Sharing out the kinetic energy in H₅⁴⁺ as a piece of the face-centred cubic lattice

Nuclei 1–5, each of charge 1, are fixed at (0,1,1), (0,2,0), (1,0,1), (1,1,2) and (2,2,2), in units of 1/√2. An electron in ℝ³, at distances r₁, …, r₅ from them, has H = −½Δ − 1/r₁ − … − 1/r₅ in atomic units. How well do fragments of fewer than 5 nuclei bound its ground energy E from below?

Bounds are rounded outwards (lower ones down, upper ones up). Gaps, and the percentages of them closed, come from the printed bounds.

The point group Cs makes the sites within {1,4} and {2,5} equivalent. The distances are
site | to 1 | to 2 | to 3 | to 4 | to 5
1 | 0 | 1 | 1 | 1 | 1.73
2 | 1 | 0 | 1.73 | 1.73 | 2
3 | 1 | 1.73 | 0 | 1 | 1.73

If H is an average of Hamiltonians with charges on fewer sites, E is at least the average of their ground energies, since H's ground state is a trial state for each of these fragments. If each fragment's weight is shared among its images under Cs, it's enough to match the total charges 2 on {1,4}, 2 on {2,5} and 1 on {3}. Single atoms do best with charge 5 each and the weights 2/5, 2/5 and 1/5, which gives E ≥ −12.5. For more sites, a search with linear programs picks weights, and charges in steps of 0.5. Pairs are certified in spheroidal coordinates, larger fragments by Birman–Schwinger.

With nearest-neighbour pairs:
−½Δ − 2/r₁ − 3/r₂ (sites 1 apart) ≥ −6.651, weight 2/3
−½Δ − 2/r₁ − 3/r₃ (sites 1 apart) ≥ −6.651, weight 1/3
The charges add up: (2/3)(2) + (1/3)(2) = 2 on {1,4}; (2/3)(3) = 2 on {2,5}; (1/3)(3) = 1 on {3}. So E ≥ −(2/3)(6.651) − (1/3)(6.651) ≥ −6.651.

With all pairs:
−½Δ − 2.5/r₁ − 2.5/r₃ (sites 1 apart) ≥ −6.212, weight 1/5
−½Δ − 2.5/r₁ − 2.5/r₅ (sites 1.73 apart) ≥ −4.805, weight 3/5
−½Δ − 2.5/r₂ − 2.5/r₃ (sites 1.73 apart) ≥ −4.805, weight 1/5
The charges add up: (1/5)(2.5) + (3/5)(2.5) = 2 on {1,4}; (3/5)(2.5) + (1/5)(2.5) = 2 on {2,5}; (1/5)(2.5) + (1/5)(2.5) = 1 on {3}. So E ≥ −(1/5)(6.212) − (3/5)(4.805) − (1/5)(4.805) ≥ −5.087.

With triples:
−½Δ − 1/r₁ − 2/r₂ − 2/r₄ (sites 1, 1, 1.73 apart) ≥ −4.614, weight 1/3
−½Δ − 1.5/r₁ − 1.5/r₃ − 2/r₅ (sites 1, 1.73, 1.73 apart) ≥ −4.183, weight 2/3
The charges add up: (1/3)(3) + (2/3)(1.5) = 2 on {1,4}; (1/3)(2) + (2/3)(2) = 2 on {2,5}; (2/3)(1.5) = 1 on {3}. So E ≥ −(1/3)(4.614) − (2/3)(4.183) ≥ −4.327.

With quadruples:
−½Δ − 0.5/r₁ − 1.5/r₂ − 1/r₃ − 1.5/r₄ (sites 1, 1, 1, 1.73, 1.73, 1 apart) ≥ −3.714, weight 2/9
−½Δ − 1/r₁ − 1.5/r₂ − 1/r₃ − 1.5/r₄ ≥ −4.378, weight 4/9
−½Δ − 1/r₁ − 1.5/r₂ − 1.5/r₃ − 2/r₅ (sites 1, 1, 1.73, 1.73, 2, 1.73 apart) ≥ −4.727, weight 2/9
−½Δ − 1/r₁ − 1/r₂ − 1/r₄ − 1/r₅ (sites 1, 1, 1.73, 1.73, 2, 1 apart) ≥ −3.045, weight 1/9
The charges add up: (2/9)(2) + (4/9)(2.5) + (2/9)(1) + (1/9)(2) = 2 on {1,4}; (2/9)(1.5) + (4/9)(1.5) + (2/9)(3.5) + (1/9)(2) = 2 on {2,5}; (2/9)(1) + (4/9)(1) + (2/9)(1.5) = 1 on {3}. So E ≥ −(2/9)(3.714) − (4/9)(4.378) − (2/9)(4.727) − (1/9)(3.045) ≥ −4.160.

All 5 nuclei together, with 11 Sturmian shells each, give −4.0260 ≤ E ≤ −4.0223 in 2.6 s. Gaps are measured from −4.0223.
fragments | site sets tried | lower | gap/(−E) | previous gap closed | added time
atoms | 3 | −12.5 | 211% | – | –
nearest-neighbour pairs | 3 | −6.651 | 65% | 69% | 0.3 s
all pairs | 6 | −5.087 | 26% | 59% | 0.2 s
triples | 6 | −4.327 | 7.6% | 71% | 14 s
quadruples | 3 | −4.160 | 3.4% | 55% | 21 s

By weight, the chosen pairs are 1.58 apart, against 1.39 over all 10 pairs. Searching again without one pair and its equivalents takes −5.087 to −5.313 for {1,5}, −5.313 for {2,3} and −5.087 for {1,3}. The pair bound lets each fragment choose its own state, with these uncertified moments:
state | ⟨−½Δ⟩ | ⟨1/r⟩ at 1,4 | ⟨1/r⟩ at 2,5 | ⟨1/r⟩ at 3
{1,3}, charges 2.5, 2.5 | 3.26 | 1.89 | – | 1.89
{1,5}, charges 2.5, 2.5 | 2.73 | 1.51 | 1.51 | –
{2,3}, charges 2.5, 2.5 | 2.73 | – | 1.51 | 1.51
all 5 | 1.3 | 1.31 | 0.807 | 1.13
On average they pay 2.84 of kinetic energy for 7.93 of attraction, where the real state pays 1.3 for 5.3.

The nuclei repel by at least 7.809, so the −6.651 from nearest-neighbour pairs, unlike the atoms' bound, puts this geometry above −0.5, the energy of hydrogen and 4 distant bare nuclei.